C₂¹¹⁺ at a bond length of 4, lowest πu state: from a local energy fitted at a few configurations to a proof

An electron moves around two fixed nuclei on the z axis: A, of charge 6, at z = −2, and B, of charge 6, at z = 2. Its distances are a from A and b from B. E is the lowest level with angular momentum 1 about the z axis. In atomic units, without the constant Coulomb energy between A and B,
  H = −∇²/2 + V, with V = −6/a − 6/b.
A large variational calculation gives E ≈ −5.99521 (computed), and the continuum for this symmetry starts at 0. The task is to prove a lower bound without a basis set.

The configurations are |a − b| ≤ 4 ≤ a + b. Let c = (a² + b² − 16)/(2ab), the cosine of the angle between the directions to A and B. The lowest state is unique and has no nodes beyond those that its symmetry forces, so it is χ times a function of a and b that is symmetric in a and b, where χ = x + iy. As ∇²χ = 0, ∇²(χf) = χΔf, where Δf = ∇²f + 2∇χ·∇f/χ. Then
  |∇a|² = 1, |∇b|² = 1, ∇a·∇b = c, Δa = 4/a, Δb = 4/b.

The local energy of φ = χ exp(−S) is
  W = Hφ/φ = V + ΔS/2 − |∇S|²/2.
For any state ψ of this form, integration by parts gives ⟨ψ|H − W|ψ⟩ = ∫|∇ψ − ψ∇φ/φ|²/2 ≥ 0, so E ≥ inf W (Barta's inequality). Here S must be finite inside the region. It may have cusps, but no kink across a surface, which would add a delta function to W. It is easy to choose the coefficients that maximize the lowest W on a sample of configurations, but that proves nothing, since the optimum tends to push W down wherever it is not sampled. So minimize W numerically to find a counterexample, a simple configuration where W is lower, add it to the sample, and optimize again. The coefficients are rounded one at a time, optimizing the rest again. Rounding can lower W a little. The final bound is a round number just below inf W, and its gap to E comes from the printed numbers. Where W can diverge, the constraint is that its leading coefficient is not negative. Limits are for ε → 0⁺.

Take S = α(a + b) + β(a − b)² + γ(a − b)⁶ + δ ln(2 + a + b), for which
  ∂S/∂a = α + 2β(a − b) + 6γ(a − b)⁵ + δ/(2 + a + b),
  ∂S/∂b = α − 2β(a − b) − 6γ(a − b)⁵ + δ/(2 + a + b),
  ΔS = 4α/a + 8β(a − b)/a + 24γ(a − b)⁵/a + 4α/b − 8β(a − b)/b − 24γ(a − b)⁵/b + 4β + 60γ(a − b)⁴ − 4βc − 60γc(a − b)⁴ + 4δ/(a(2 + a + b)) + 4δ/(b(2 + a + b)) − 2δ/(2 + a + b)² − 2δc/(2 + a + b)².
The last three terms of S were picked by scanning about 25 simple ones, with constants sized from the variational wave function. That scan already optimized S over all configurations, and proved E ≥ −6.151 with
  S = 1.726(a + b) − 0.234(a − b)² + 0.00007(a − b)⁶ − ln(2 + a + b).
Here the coefficients are found again from a sample, and the known optimum's gap to E sets how finely to round, and when to stop.

Begin with a sample of typical configurations, drawn at random from the variational wave function and moved to the nearest points of a coarse grid:
  a = 4.375, b = 0.625 (on the side of B): W ≈ −10.97 + 3.657α − 19.86β − 10100γ + 0.4889δ − (1.283α + 0.1833δ)² − (4.464β + 2648γ)²
  a = 4.2, b = 0.3 (on the side of B): W ≈ −21.4286 + 7.14286α − 47.6587β − 31336.1γ + 1.05898δ − (1.29866α + 0.199793δ)² − (4.36725β + 3031.01γ)²
  a = 3.6, b = 0.6 (on the side of B): W ≈ −11.667 + 3.8889α − 13.426β − 112.5γ + 0.61736δ − (0.61614α + 0.099378δ)² − (7.6376β + 1855.9γ)²
  a = 4, b = 1 (on the side of B): W ≈ −7.5 + 2.5α − 7.25β − 60.75γ + 0.33418δ − (1.0607α + 0.15152δ)² − (5.6125β + 1363.8γ)²
  a = 4, b = 0.5 (on the side of B): W ≈ −13.5 + 4.5α − 22.625β − 6809.1γ + 0.66716δ − (1.0308α + 0.15858δ)² − (6.7777β + 3051.2γ)²

Round 1. The best coefficients for the sample are about δ = −17, γ = 0.00014, β = −0.262 and α = 4.246, and the lowest W in it is then −6.038.
A counterexample is a = 4 + ε, b = ε (at B), where
  εW → 2α − 16β − 12288γ + δ/3 − 6.
With these coefficients that is −0.70, so W → −∞. Add it to the sample.

Round 2. The best coefficients for the sample are about δ = −10, γ = 0.000023, β = −0.2073 and α = 3.15, and the lowest W in it is then −6.081.
A counterexample is a = 1/ε + 4, b = 1/ε (far away, on the axis, on the side of B), where
  W → −2α².
With these coefficients that is −19.8. Add it to the sample.

Round 3. The best coefficients for the sample are about δ = −1.1, γ = 0.000065, β = −0.23 and α = 1.743, and the lowest W in it is then −6.121.
A counterexample is a = 7, b = 3 (on the axis, on the side of B), where
  W = −2α² − αδ/3 − δ²/72 + 20α/21 − 64β/21 − 16384γ/7 + 11δ/168 − 20/7.
With these coefficients that is −6.174. Add it to the sample.

Round 4. The best coefficients for the sample are about δ = −1, γ = 0.000065, β = −0.231 and α = 1.721, and the lowest W in it is then −6.122.
A counterexample is a = 3.6, b = 0.4 (between A and B, on the side of B), where
  W ≈ −16.6667 + 5.55556α − 24.4444β − 2656.39γ + 0.925926δ − (9.05097β + 2847.19γ)².
With these coefficients that is −6.189. Add it to the sample.

Round 5. The best coefficients for the sample are about δ = −0.92, γ = 0.000064, β = −0.229 and α = 1.718, and the lowest W in it is then −6.123.
A counterexample is a = 5, b = 1 (on the axis, on the side of B), where
  W = −2α² − αδ/2 − δ²/32 + 12α/5 − 64β/5 − 49152γ/5 + 43δ/160 − 36/5.
With these coefficients that is −6.161. Add it to the sample.

Round 6. The best coefficients for the sample are about δ = −0.64, γ = 0.000066, β = −0.2303 and α = 1.67, and the lowest W in it is then −6.124.
A counterexample is a = 4.1, b = 0.1 (on the axis, on the side of B), where
  W ≈ −61.4634 + 20.4878α − 156.098β − 119883γ + 3.25246δ − (1.41421α + 0.228099δ)².
With these coefficients that is −6.203. Add it to the sample.

Round 7. The best coefficients for the sample are about δ = −0.68, γ = 0.000065, β = −0.23 and α = 1.677, and the lowest W in it is then −6.127.
A counterexample is a = 4.3, b = 0.3 (on the axis, on the side of B), where
  W ≈ −21.3953 + 7.13178α − 49.6124β − 38102.3γ + 1.03466δ − (1.41421α + 0.214275δ)².
With these coefficients that is −6.159. Add it to the sample.

Round 8. The best coefficients for the sample are about δ = −0.73, γ = 0.000063, β = −0.229 and α = 1.687, and the lowest W in it is then −6.129.
A counterexample is a = 4, b = 0.7 (on the side of B), where
  W ≈ −10.0714 + 3.35714α − 13.7321β − 2288.4γ + 0.47684δ − (1.04283α + 0.155647δ)² − (6.30464β + 2243.04γ)².
With these coefficients that is −6.160. Add it to the sample.

Round 9. The best coefficients for the sample are about δ = −0.9, γ = 0.000074, β = −0.2371 and α = 1.711, and the lowest W in it is then −6.141.
No configuration is much lower now. With S = 1.711(a + b) − 0.2371(a − b)² + 0.000074(a − b)⁶ − 0.9 ln(2 + a + b), the inequality W ≥ −6.155, with its denominators cleared, was verified rigorously for all configurations by Bernstein subdivision. That proves E ≥ −6.155, which leaves a gap of 0.16 to the computed E. This bound is worse than the −6.151 that the scan had already proved. Without rounding, the lowest W in the sample could reach −6.139 (computed). So no coefficients can give more than about that, and the rest of the gap needs more terms.